A Bose mixture of 6 + 5 particles with masses 1 and 2

In the 3D continuum (ħ = 1), 6 bosons A of mass 1 and 5 bosons B of mass 2 attract through −g/r, with g = 2 for AA, 1 for BB and 1 for AB. Bound the lowest energy E at zero total momentum.

Final and intermediate bounds are rounded outwards (lower ones down, upper ones up). Gaps come from the printed bounds.

1. Sharing the kinetic energy. Give like pairs k = (pᵢ − pⱼ)/2, and unlike ones, with i in A, k = xpᵢ − ypⱼ, where x + y = 1. Each k is conjugate to its pair's separation, so if the kinetic energy is Σ ak², H is a sum of hydrogen atoms, each at least −g²/(4a). Let S and S′ be each species' sum of p², and ±Q its total momentum. Then Σ k² is (6S − Q²)/4 over AA, (5S′ − Q²)/4 over BB, and 5x²S + 6y²S′ + 2xyQ² over AB. Matching the kinetic energy fixes the three a. The best x below comes from a scan.
x = 1/2: (27/121)(6S − Q²)/4 + (5/121)(5S′ − Q²)/4 + (16/121)(5S/4 + 3S′/2 + Q²/2) = S/2 + S′/4,
so E ≥ −(15·2²/(27/121) + 10·1²/(5/121) + 30·1²/(16/121))/4 = −53119/288 ≥ −184.5.
x = 2/3: (1/8)(6S − Q²)/4 + (1/8)(5S′ − Q²)/4 + (9/64)(20S/9 + 2S′/3 + 4Q²/9) = S/2 + S′/4,
so E ≥ −(15·2²/(1/8) + 10·1²/(1/8) + 30·1²/(9/64))/4 = −580/3 ≥ −193.4.
x = 0.57: (6107/32761)(6S − Q²)/4 + (7823/98283)(5S′ − Q²)/4 + (40000/294849)(1.6245S + 1.1094S′ + 0.4902Q²) = S/2 + S′/4,
so E ≥ −(15·2²/(6107/32761) + 10·1²/(7823/98283) + 30·1²/(40000/294849))/4 ≥ −167.2.

2. Local energy. For ψ > 0, E is at least the least Hψ/ψ (Barta). Take a product of e^(−cr) over pairs, with c = μg and μ the reduced mass. Every 1/r cancels, each pair leaves −c²/(2μ), and each angle leaves −w cos θ, with w the product of the corner's two c over its mass. Maximize each triangle's three angles together. With unit vectors eᵢ along the opposite sides, taken round the triangle, Σ wᵢ cos θᵢ = w₁w₂w₃(Σ 1/wᵢ² − |Σ eᵢ/wᵢ|²)/2. Drop the square, unless one 1/w outweighs the other two: then the maximum is on a line, the two larger w less the smallest. Here c = 1 for AA, 1 for BB and 2/3 for AB, and the pairs leave −15 − 10·(1/2) − 30·(1/3) = −30.
20 triangles AAA: w = 1, 1, 1 give at most 3·1/2 = 1.5
75 triangles AAB: w = 2/3, 2/3, 2/9 give at most 2/3 + 2/3 − 2/9 ≤ 1.112
60 triangles ABB: w = 4/9, 1/3, 1/3 give at most ((4/9)·(1/3)/(1/3) + (4/9)·(1/3)/(1/3) + (1/3)·(1/3)/(4/9))/2 ≤ 0.5695
Ten triangles BBB: w = 1/2, 1/2, 1/2 give at most 3·(1/2)/2 = 0.75
So E ≥ −30 − 20·1.5 − 75·1.112 − 60·0.5695 − 10·0.75 ≥ −185.1.

3. Product states. Any state bounds E from above, by −V²/(4T) after the best dilation, where V is its attraction and T its kinetic energy less the centre of mass's. N particles of mass m add N(1/m − 1/16)⟨p²⟩/2 to T. Clouds from e^(−ar) and e^(−br) have ⟨1/r₁₂⟩ = ab(a² + 3ab + b²)/(a + b)³, which is 5a/8 at a = b. For e^(−ar²/2) and e^(−br²/2) it's 2√(ab/(π(a + b))). T is 45/16 of an A's ⟨p²⟩ plus 35/32 of a B's.
With A in e^(−5r) and B in e^(−6r), T = (45/16)·25 + (35/32)·36 = 1755/16 and V = 30·5·5/8 + 10·5·6/8 + 30·5·6·(5² + 3·5·6 + 6²)/11³ ≥ 233.35. So E ≤ −233.35²/(4·(1755/16)) ≤ −124.1.
With A in e^(−3r²/2) and B in e^(−2r²), T = 1.5·((45/16)·3 + (35/32)·4) = 615/32 and V = (2/√π)(30·√(3/2) + 10·√2 + 30·√(12/7)) ≥ 101.73. So E ≤ −101.73²/(4·(615/32)) ≤ −134.6.

Result: −167.2 ≤ E ≤ −134.6. Relative to the trial state's total binding, 134.6, the gaps are 37.1% (shared kinetic energy at x = 1/2), 43.7% (shared kinetic energy at x = 2/3), 24.2% (shared kinetic energy at x = 0.57) and 37.5% (local energy). Alone, each species' energy is at least −N²(N − 1)mg²/16 (Hall–Post), or −45 − 25/2 in all, so mixing gains at least 77.1.

Second case. 6 bosons A of mass 1 and 5 bosons B of mass 2 attract through −g/r, with g = 1 for AA, 1 for BB and 4 for AB.

1. Sharing the kinetic energy.
x = 1/2: (27/121)(6S − Q²)/4 + (5/121)(5S′ − Q²)/4 + (16/121)(5S/4 + 3S′/2 + Q²/2) = S/2 + S′/4,
so E ≥ −(15·1²/(27/121) + 10·1²/(5/121) + 30·4²/(16/121))/4 = −35453/36 ≥ −985.
x = 2/3: (1/8)(6S − Q²)/4 + (1/8)(5S′ − Q²)/4 + (9/64)(20S/9 + 2S′/3 + 4Q²/9) = S/2 + S′/4,
so E ≥ −(15·1²/(1/8) + 10·1²/(1/8) + 30·4²/(9/64))/4 = −2710/3 ≥ −904.
x = 0.7: (283/2809)(6S − Q²)/4 + (389/2809)(5S′ − Q²)/4 + (400/2809)(2.45S + 0.54S′ + 0.42Q²) = S/2 + S′/4,
so E ≥ −(15·1²/(283/2809) + 10·1²/(389/2809) + 30·4²/(400/2809))/4 ≥ −898.

2. Local energy. Here c = 1/2 for AA, 1 for BB and 8/3 for AB, and the pairs leave −15·(1/4) − 10·(1/2) − 30·(16/3) = −675/4.
20 triangles AAA: w = 1/4, 1/4, 1/4 give at most 3·(1/4)/2 = 0.375
75 triangles AAB: w = 4/3, 4/3, 32/9 give at most ((32/9)·(4/3)/(4/3) + (32/9)·(4/3)/(4/3) + (4/3)·(4/3)/(32/9))/2 ≤ 3.806
60 triangles ABB: w = 64/9, 4/3, 4/3 give at most ((64/9)·(4/3)/(4/3) + (64/9)·(4/3)/(4/3) + (4/3)·(4/3)/(64/9))/2 ≤ 7.237
Ten triangles BBB: w = 1/2, 1/2, 1/2 give at most 3·(1/2)/2 = 0.75
So E ≥ −675/4 − 20·0.375 − 75·3.806 − 60·7.237 − 10·0.75 ≥ −904.

3. Product states. T is 45/16 of an A's ⟨p²⟩ plus 35/32 of a B's.
With A in e^(−3r) and B in e^(−4r), T = (45/16)·9 + (35/32)·16 = 685/16 and V = 15·5·3/8 + 10·5·4/8 + 120·3·4·(3² + 3·3·4 + 4²)/7³ ≥ 309.21. So E ≤ −309.21²/(4·(685/16)) ≤ −558.
With A in e^(−3r²/2) and B in e^(−5r²/2), T = 1.5·((45/16)·3 + (35/32)·5) = 1335/64 and V = (2/√π)(15·√(3/2) + 10·√(5/2) + 120·√(15/8)) ≥ 223.98. So E ≤ −223.98²/(4·(1335/64)) ≤ −601.

Result: −898 ≤ E ≤ −601. Relative to the trial state's total binding, 601, the gaps are 63.9% (shared kinetic energy at x = 1/2), 50.4% (shared kinetic energy at x = 2/3), 49.4% (shared kinetic energy at x = 0.7) and 50.4% (local energy). Alone, each species' energy is at least −N²(N − 1)mg²/16 (Hall–Post), or −45/4 − 25/2 in all, so mixing gains at least 577.

Third case. 6 bosons A of mass 1 and 5 bosons B of mass 2 attract through −g/r, with g = 4 for AA, 1 for BB and 2 for AB.

1. Sharing the kinetic energy.
x = 1/2: (27/121)(6S − Q²)/4 + (5/121)(5S′ − Q²)/4 + (16/121)(5S/4 + 3S′/2 + Q²/2) = S/2 + S′/4,
so E ≥ −(15·4²/(27/121) + 10·1²/(5/121) + 30·2²/(16/121))/4 = −40051/72 ≥ −556.3.
x = 2/3: (1/8)(6S − Q²)/4 + (1/8)(5S′ − Q²)/4 + (9/64)(20S/9 + 2S′/3 + 4Q²/9) = S/2 + S′/4,
so E ≥ −(15·4²/(1/8) + 10·1²/(1/8) + 30·2²/(9/64))/4 = −2140/3 ≥ −713.4.
x = 0.52: (4003/18769)(6S − Q²)/4 + (989/18769)(5S′ − Q²)/4 + (2500/18769)(1.352S + 1.3824S′ + 0.4992Q²) = S/2 + S′/4,
so E ≥ −(15·4²/(4003/18769) + 10·1²/(989/18769) + 30·2²/(2500/18769))/4 ≥ −554.0.

2. Local energy. Here c = 2 for AA, 1 for BB and 4/3 for AB, and the pairs leave −15·4 − 10·(1/2) − 30·(4/3) = −105.
20 triangles AAA: w = 4, 4, 4 give at most 3·4/2 = 6
75 triangles AAB: w = 8/3, 8/3, 8/9 give at most 8/3 + 8/3 − 8/9 ≤ 4.445
60 triangles ABB: w = 16/9, 2/3, 2/3 give at most ((16/9)·(2/3)/(2/3) + (16/9)·(2/3)/(2/3) + (2/3)·(2/3)/(16/9))/2 ≤ 1.903
Ten triangles BBB: w = 1/2, 1/2, 1/2 give at most 3·(1/2)/2 = 0.75
So E ≥ −105 − 20·6 − 75·4.445 − 60·1.903 − 10·0.75 ≥ −680.1.

3. Product states. T is 45/16 of an A's ⟨p²⟩ plus 35/32 of a B's.
With A in e^(−r) and B in e^(−r), T = 45/16 + 35/32 = 125/32 and V = 60·5·1/8 + 10·5·1/8 + 60·5·1/8 = 81.25. So E ≤ −81.25²/(4·(125/32)) = −422.5.
With A in e^(−7r²/2) and B in e^(−4r²), T = 1.5·((45/16)·7 + (35/32)·8) = 1365/32 and V = (2/√π)(60·√(7/2) + 10·√4 + 60·√(56/15)) ≥ 280.04. So E ≤ −280.04²/(4·(1365/32)) ≤ −459.6.

Result: −554.0 ≤ E ≤ −459.6. Relative to the trial state's total binding, 459.6, the gaps are 21.0% (shared kinetic energy at x = 1/2), 55.2% (shared kinetic energy at x = 2/3), 20.5% (shared kinetic energy at x = 0.52) and 48.0% (local energy). Alone, each species' energy is at least −N²(N − 1)mg²/16 (Hall–Post), or −180 − 25/2 in all, so mixing gains at least 267.1.